Classical spins with compass and single-ion terms on the checkerboard lattice, with J₁, J₂, K₂ and A

The infinite checkerboard lattice consists of the integer points (x, y) with x + y odd, with metric R² = x² + y². Only symmetries that also keep the grid of points with x and y both even count. Each site has a classical unit vector S in three dimensions, and each pair of class 1 has the energy J₁ S·S′ and each pair of class 2 has the energy J₂ S·S′ + K₂(n·S)(n·S′). For the separation (x, y) from S to S′, n is the shortest integer vector along (x, y, 0). Each site adds A S_z².

class | R² | example | pairs per site
1 | 2 | (1,0) to (0,1) | 2
2 | 4 | (−1,0) to (1,0) | 1

Bound the ground-state energy per site, E₀, for (J₁, J₂, K₂, A) = (−1, 1, −2, −2), (3, 3, 2, −2), (1, 2, −2, −1) and (−1, 2, 1, 3).

Lower bounds given as decimals are rounded down. Gaps come from the printed bounds.

The Luttinger–Tisza method relaxes |S| = 1 on every site to ⟨|S|²⟩ = 1 on average. The energy is then a quadratic form in Fourier modes, so E₀ ≥ min λ(k), where λ is the lowest eigenvalue of Λ = ½ Σ M e^(ik·r), summed over the separations r from one sublattice to another, with M the matrix of a bond S·MS′ (and twice the single-ion matrix at r = 0). Here k·r = ux + vy, and the sublattices are those of (0,1) and (1,0). The nonzero upper entries are
Λ(1x,1x) = J₂ cos 2v
Λ(1x,2x) = Λ(1y,2y) = Λ(1z,2z) = 2J₁ cos u cos v
Λ(1y,1y) = J₂ cos 2v + K₂ cos 2v
Λ(1z,1z) = J₂ cos 2v + A
Λ(2x,2x) = J₂ cos 2u + K₂ cos 2u
Λ(2y,2y) = J₂ cos 2u
Λ(2z,2z) = J₂ cos 2u + A

Symmetric points of the zone, with some exact eigenvalues, are:
k₁ = (0°, 0°): J₂ + A − 2J₁, 2J₁ + J₂ + A, and four more
k₂ = (90°, 0°): −J₂ − K₂, −J₂, A − J₂, J₂, J₂ + K₂, J₂ + A
k₃ = (90°, 90°): −J₂ − K₂ (×2), −J₂ (×2), A − J₂ (×2)

For (−1, 1, −2, −2), the largest singular value of M is 1 in class 1 and 1 in class 2, and the single-ion term is at least −2, so term by term E₀ ≥ −2·1 − 1 − 2 = −5.
In floating point, λ = −3, −3, −3 at the symmetric points. The least found is −3, at every k sampled. A grid of N steps along each reciprocal period misses at most B(2π/N)²/8, where B sums bounds on Λ's second derivatives in those phases. With B = 3, the grids N = 8, 64, 512 (refined only where needed, in interval arithmetic) each have the least λ = −3, and so prove E₀ ≥ −3.24, −3.0037, −3.0001, in 10 s.
Parallel spins along (0,0,−1) have energies per site, coupling by coupling, of (−2, 1, 0, −2) and E = −3. So −3.0001 ≤ E₀ ≤ −3. Relative to the size of the upper bound, the gaps were 67% (terms) and 0.0033% (Luttinger–Tisza, all from the grid and rounding).

For (3, 3, 2, −2), the largest singular value of M is 3 in class 1 and 5 in class 2, and the single-ion term is at least −2, so term by term E₀ ≥ −2·3 − 5 − 2 = −13.
Here λ = −5, −5, −5 at the symmetric points. The least found is −5, at every k sampled. With B = 13, the grids N = 8, 64, 512 each have the least λ = −5, and so prove E₀ ≥ −6.1, −5.016, −5.0003, in 10 s.
Collinear spins with periods (2,0), (0,2), pointing along [0,0,−1] at (1,0); [0,0,1] at (0,1), have energies (−6, 3, 0, −2) and E = −5. So −5.0003 ≤ E₀ ≤ −5. The gaps were 160% (terms) and 0.0060% (Luttinger–Tisza, all from the grid and rounding).

For (1, 2, −2, −1), the largest singular value of M is 1 in class 1 and 2 in class 2, and the single-ion term is at least −1, so term by term E₀ ≥ −2·1 − 2 − 1 = −5.
Here λ = −1.2361, −3, −3 at the symmetric points. The least found is −3, at k₂ and k₃. With B = 5, the grids N = 8, 64, 8192 each have the least λ = −3, and so prove E₀ ≥ −3.39, −3.0061, −3.0001, in 5 s.
Collinear spins with periods (2,2), (2,−2), pointing along [0,0,1] at (1,0), (0,1); [0,0,−1] at (3,0), (2,1), have energies (0, −2, 0, −1) and E = −3. So −3.0001 ≤ E₀ ≤ −3. The gaps were 67% (terms) and 0.0033% (Luttinger–Tisza, all from the grid and rounding).

For (−1, 2, 1, 3), the largest singular value of M is 1 in class 1 and 3 in class 2, and the single-ion term is at least 0, so term by term E₀ ≥ −2·1 − 3 = −5.
Here λ = 0.4384, −3, −3 at the symmetric points. The least found is −3, at k₂ and k₃. With B = 7, the grids N = 8, 64, 8192 each have the least λ = −3, and so prove E₀ ≥ −3.54, −3.0085, −3.0001, in 6 s.
Coplanar spins with periods (2,2), (2,−2), pointing along [1,0,0] at (1,0); [0,1,0] at (0,1); [−1,0,0] at (3,0); [0,−1,0] at (2,1), have energies (0, −2, −1, 0) and E = −3. So −3.0001 ≤ E₀ ≤ −3. The gaps were 67% (terms) and 0.0033% (Luttinger–Tisza, all from the grid and rounding).